The 2pπ level of LiH³⁺ at R = 1.5 bohr

An electron in ℝ³ has H = −½Δ − 3/r_A − 1/r_B in atomic units, with A and B fixed 1.5 apart. In ξ = (r_A+r_B)/1.5 and η = (r_B−r_A)/1.5, 2pπ has axial angular momentum m = 1, no node in ξ and no node in η. We enclose the 2pπ eigenvalue E.

Bounds are rounded outwards (lower ones down, upper ones up). Gaps and percentages come from the printed numbers, unless stated otherwise.

At R = 0 the level is the 2p state of charge 4, at −2. At large R, 2pπ becomes A's n = 2 parabolic state with n₁ = 0, n₂ = 0, at −9/8.

With E = −(8/9)p², 2r_Ar_B(H−E) splits into
X = −∂(ξ²−1)∂ + 1/(ξ²−1) + p²(ξ²−1) − 6ξ on ξ > 1 and Y = −∂(1−η²)∂ + 1/(1−η²) + p²(1−η²) − 3η on |η| < 1.
Let α be X's lowest eigenvalue, and β Y's lowest. Both grow with p, and they cancel at the p of 2pπ. So any p and λ with α ≥ λ ≥ −β prove E ≥ −(8/9)p², and the reverse inequalities prove the reverse.

For a lower bound take p = 1.375 and λ = −2.95, and put ν = 6/2p = 24/11 and x = 2.75(ξ−1). Expand in Laguerre functions, f = √x e^(−x/2) Σ cₖLₖ⁽¹⁾(x), whose squared norms go as the binomials C(k+1,1). X is the diagonal 5.5(k+1) − ν(ν−1) − 6, plus D†D with D = x d/dx + x/2 − 13/11, minus 1.375/(x+5.5). D†D is a sum of squares that link neighbouring k. The last term is −1/4 plus more squares, since f²x/(x+5.5) is the minimum of (f−d)² + xd²/5.5 over a second series d with coefficients dₖ. Dropping the squares that reach k ≥ 2 can only lower X + 2.95. It leaves a diagonal tail ≥ 10.6 and this form, exact in the proof and rounded here:
−0.3785c₀² + 10.24c₁² + (0.6818c₀ + 2c₁)² + 0.25(c₀ − d₀)² + 0.5(c₁ − d₁)² + 0.09091(d₀ − d₁)².
Gaussian elimination, here and below on the exact form, gives the pivots 0.341 (d₀), 0.153 (c₀), 0.538 (d₁), 2.58 (c₁). Each negative one counts an eigenvalue under λ, and with no negative pivot, α ≥ −2.95.

On series Σ (2l+1)uₗPₗ⁽¹⁾(η) of associated Legendre functions, Y − 2.95 has the form Σ C(l+1,2)[(2l+1)(l²+l−5.95)uₗ² + 3(l+2)(uₗ−uₗ₊₁)² + 1.890625(l+2)(l+3)(uₗ−uₗ₊₂)²/(2l+3)]. Dropping the squares that reach l ≥ 5 leaves a tail ≥ 24.05 and this symmetric 4×4 band matrix:
l | diagonal | to l+1 | to l+2 | pivot
1 | 1.688 | −9 | −4.538 | 1.69
2 | 61.96 | −36 | −16.21 | 14.0
3 | 384.6 | −90 | – | 113
4 | 1371 | – | – | 1125
With no negative pivot, β ≥ 2.95 and E ≥ −(8/9)(1.375)² ≥ −1.681.

For an upper bound keep every square, but set the coefficients with k ≥ 2 or l ≥ 5 to zero, which can only raise α and β. At p = 1.365, λ = −2.98 and ν = 200/91, X + 2.98 gives
−0.4425c₀² + 10.03c₁² + (0.6978c₀ + 2c₁)² + 2(−0.3022c₁)² + 0.25(c₀ − d₀)² + 0.5(c₁ − d₁)² + 0.09158(d₀ − d₁)² + 0.2747d₁²,
which is about −0.48 at (d₀, c₀, d₁, c₁) = (6, 8, 0, −1), so α < −2.98. Y − 2.98 gives Σ C(l+1,2)[(2l+1)(l²+l−5.98)uₗ² + 3(l+2)(uₗ−uₗ₊₁)² + 1.863225(l+2)(l+3)(uₗ−uₗ₊₂)²/(2l+3)], which is about −2.9 at (u₁, u₂, u₃, u₄) = (31, 5, 1, 0). So β < 2.98 and E < −1.656.

Keeping N Laguerre and L Legendre terms, and tuning p, gives these bounds on E. The spreads are the distances between the two bounds on α, and on β, at the true p.
N | L | α spread | β spread | lower | upper | gap/(−E) | time
0 | 0 | – | – | −3.56 | none | – | 6 ms
2 | 2 | 0.002 | 2 | −2.32 | −1.64 | 41% | 6 ms
2 | 4 | 0.002 | 0.009 | −1.6671 | −1.6644 | 0.16% | 6 ms
3 | 6 | 6×10⁻⁵ | 4×10⁻⁶ | −1.664633 | −1.664616 | 0.0010% | 6 ms
4 | 6 | 4×10⁻⁶ | 4×10⁻⁶ | −1.6646231 | −1.6646211 | 0.00012% | 7 ms
5 | 8 | 3×10⁻⁷ | 5×10⁻¹⁰ | −1.664621496 | −1.664621409 | 5.2×10⁻⁶% | 7 ms
The first row, with no squares, solves 4p + 3/p − 9/p² = 7.25. With long cuts but one whole group of squares omitted, the bound is −2.38 without 3(1−η) (43% too low), −2.17 without p²(1−η²) (30% too low), −1.743 without D†D (4.7% too low) and −1.682 without the differences of the dₖ (1.0% too low).

Uncertified, the eigenfunctions of X and Y for 2pπ have ⟨ξ⟩ = 1.876, ⟨ξ²⟩ = 3.877, ⟨η⟩ = 0.314 and ⟨η²⟩ = 0.266. So ⟨1/r_A⟩ = (4/3)(1.876 + 0.314)/(3.877 − 0.266) = 0.809, ⟨1/r_B⟩ = (4/3)(1.876 − 0.314)/(3.877 − 0.266) = 0.577. Their unrounded values give ⟨−½Δ⟩ = 1.34 and, by the virial theorem, dE/dR = 0.22.

Changing B's charge at R = 1.5, cuts that reach a gap of 0.01% before rounding give:
Z_B | p | N | L | E
0 | 1.1 | 3 | 5 | [−1.1251, −1.1249]
0.25 | 1.2 | 3 | 5 | [−1.2534, −1.2532]
0.5 | 1.2 | 3 | 5 | [−1.3859, −1.3858]
0.75 | 1.3 | 3 | 5 | [−1.5230, −1.5228]
1 | 1.4 | 3 | 5 | [−1.6647, −1.6646]
1.25 | 1.4 | 3 | 5 | [−1.8114, −1.8112]
1.5 | 1.5 | 3 | 5 | [−1.9634, −1.9632]
The lowest m = 1 level is concave in Z_B, with slope −⟨1/r_B⟩, so the chords beside 1 prove 0.566 ≤ ⟨1/r_B⟩ ≤ 0.588.